A sum of squares for a Heisenberg magnet on an infinite diamond chain

Site i has spin sᵢ and spin vector Sᵢ (ħ = 1). H is the sum of h over all shifts of the site numbers by multiples of 3. Enclose the ground-state energy per cell, e₀, for
  (a) h = S₁·S₂ + S₁·S₃ + 2S₂·S₃ + 2S₂·S₄ + 2S₃·S₄, with all spins 1/2
  (b) h = 2S₁·S₂ + 2S₁·S₃ + S₂·S₃ + 2S₂·S₄ + 2S₃·S₄, with all spins 1/2

Bounds are rounded outwards (lower ones down, upper ones up). Percentages come from the rounded numbers as printed.

(a) The aim is to write the energy as a constant plus squares A†A, whose means cannot be negative. Write [i j] for 4Sᵢ·Sⱼ. For spins ½, [i j]² = 3 − 2[i j] and [i j][j k] + [j k][i j] = 2[i k]. H is unchanged by shifts. Average the ground state over them, and write ≃ between operators that then have equal means. Let K = 4h = [1 2] + [1 3] + 2[2 3] + 2[2 4] + 2[3 4], and take
  A₁ = 4 + [2 4] + [3 4] + [4 5] + [4 6]
    A₁² = 28 + 6[2 4] + 6[3 4] + 6[4 5] + 6[4 6] + 2[2 3] + 2[2 5] + 2[2 6] + 2[3 5] + 2[3 6] + 2[5 6] ≃ 28 + 6[2 4] + 6[3 4] + 6[1 2] + 6[1 3] + 4[2 3] + 2[2 5] + 2[2 6] + 2[3 5] + 2[3 6]
  A₂ = [2 5] − [2 6] + [3 5] − [3 6]
    A₂² = 12 − 2[2 5] − 4[5 6] + 4[2 3] − 2[2 5][3 6] − 2[2 6] − 2[2 6][3 5] − 2[3 5] − 2[3 6] ≃ 12 − 2[2 5] − 2[2 5][3 6] − 2[2 6] − 2[2 6][3 5] − 2[3 5] − 2[3 6]
  A₃ = 3 + [2 3] + [2 4] + [3 4]
    A₃² = 18 + 6[2 3] + 6[2 4] + 6[3 4]
  A₄ = 3 + [2 3] − [2 5] − [2 6] − [3 5] − [3 6]
    A₄² = 24 + 8[2 3] − 10[2 5] − 10[2 6] − 10[3 5] − 10[3 6] + 4[5 6] + 2[2 5][3 6] + 2[2 6][3 5] ≃ 24 + 12[2 3] − 10[2 5] − 10[2 6] − 10[3 5] − 10[3 6] + 2[2 5][3 6] + 2[2 6][3 5]
Let W = 6A₁² + A₂² + 6A₃² + A₄², and compare it with the energy term by term:
operator | coefficient in W | in 36K
[1 2] | 6·6 = 36 | 36
[1 3] | 6·6 = 36 | 36
[2 3] | 6·4 + 6·6 + 12 = 72 | 72
[2 4] | 6·6 + 6·6 = 72 | 72
[3 4] | 6·6 + 6·6 = 72 | 72
[2 5] | 6·2 − 2 − 10 = 0 | 0
[2 6] | 6·2 − 2 − 10 = 0 | 0
[3 5] | 6·2 − 2 − 10 = 0 | 0
[3 6] | 6·2 − 2 − 10 = 0 | 0
[2 5][3 6] | −2 + 2 = 0 | 0
[2 6][3 5] | −2 + 2 = 0 | 0
1 | 6·28 + 12 + 6·18 + 24 = 312 | 0
So 36K ≃ W − 312. As ⟨W⟩ ≥ 0, 4e₀ ≥ −26/3 ≥ −8.6667.

For an upper bound, take the state, repeated every six sites, with
  S₂ + S₃ (spin 1) and S₁ + S₄ (spin 1) coupled to spin 0, with scalar product −2
  the singlet S₅·S₆ = −3/4
In a group of sites at its largest spin p, Sᵢ acts as sᵢ/p times the group's spin, and an inner bond gives sᵢsⱼ. A bond between separate factors of the state gives ⟨Sᵢᶻ⟩⟨Sⱼᶻ⟩. Two cells give e₀ ≤ [−1/2 − 1/2 + 2·(1/4) + 2·(−1/2) + 2·(−1/2) + 2·(−3/4)]/2 = −2.

Hence −2.1667 ≤ e₀ ≤ −2, a gap of 8.3% of the trial energy's depth below the spectrum's mean (at 0). A ring of 12 sites gives −2.000 (uncertified).

(b) Average as before. Let K = 4h = 2[1 2] + 2[1 3] + [2 3] + 2[2 4] + 2[3 4], and take
  A₁ = 1 + [2 3] − [2 5] − [2 6]
    A₁² = 10 − 4[2 5] − 4[2 6] − 2[3 5] − 2[3 6] + 2[5 6] ≃ 10 − 4[2 5] − 4[2 6] − 2[3 5] − 2[3 6] + 2[2 3]
  A₂ = 6 + [2 4] + [3 4] + [4 5] + [4 6]
    A₂² = 48 + 10[2 4] + 10[3 4] + 10[4 5] + 10[4 6] + 2[2 3] + 2[2 5] + 2[2 6] + 2[3 5] + 2[3 6] + 2[5 6] ≃ 48 + 10[2 4] + 10[3 4] + 10[1 2] + 10[1 3] + 4[2 3] + 2[2 5] + 2[2 6] + 2[3 5] + 2[3 6]
Let W = A₁² + 2A₂²:
operator | in W | in 10K
[1 2] | 2·10 = 20 | 20
[1 3] | 2·10 = 20 | 20
[2 3] | 2 + 2·4 = 10 | 10
[2 4] | 2·10 = 20 | 20
[3 4] | 2·10 = 20 | 20
[2 5] | −4 + 2·2 = 0 | 0
[2 6] | −4 + 2·2 = 0 | 0
[3 5] | −2 + 2·2 = 2 | 0
[3 6] | −2 + 2·2 = 2 | 0
1 | 10 + 2·48 = 106 | 0
So 10K ≃ W − 106 − 2[3 5] − 2[3 6]. As ⟨W⟩ ≥ 0 and each bracket is −3 or 1, 4e₀ ≥ (−106 − 2 − 2)/10 = −11.

For an upper bound, take the state, repeated every six sites, with
  S₂ + S₃ (spin 1) and S₁ + S₄ (spin 1) coupled to spin 0, with scalar product −2
  the singlet S₅·S₆ = −3/4
Two cells give e₀ ≤ [2·(−1/2) + 2·(−1/2) + 1/4 + 2·(−1/2) + 2·(−1/2) − 3/4]/2 = −9/4 = −2.25.

Hence −2.75 ≤ e₀ ≤ −2.25, a gap of 22% of the trial energy's depth below the spectrum's mean (at 0). A ring of 12 sites gives −2.662.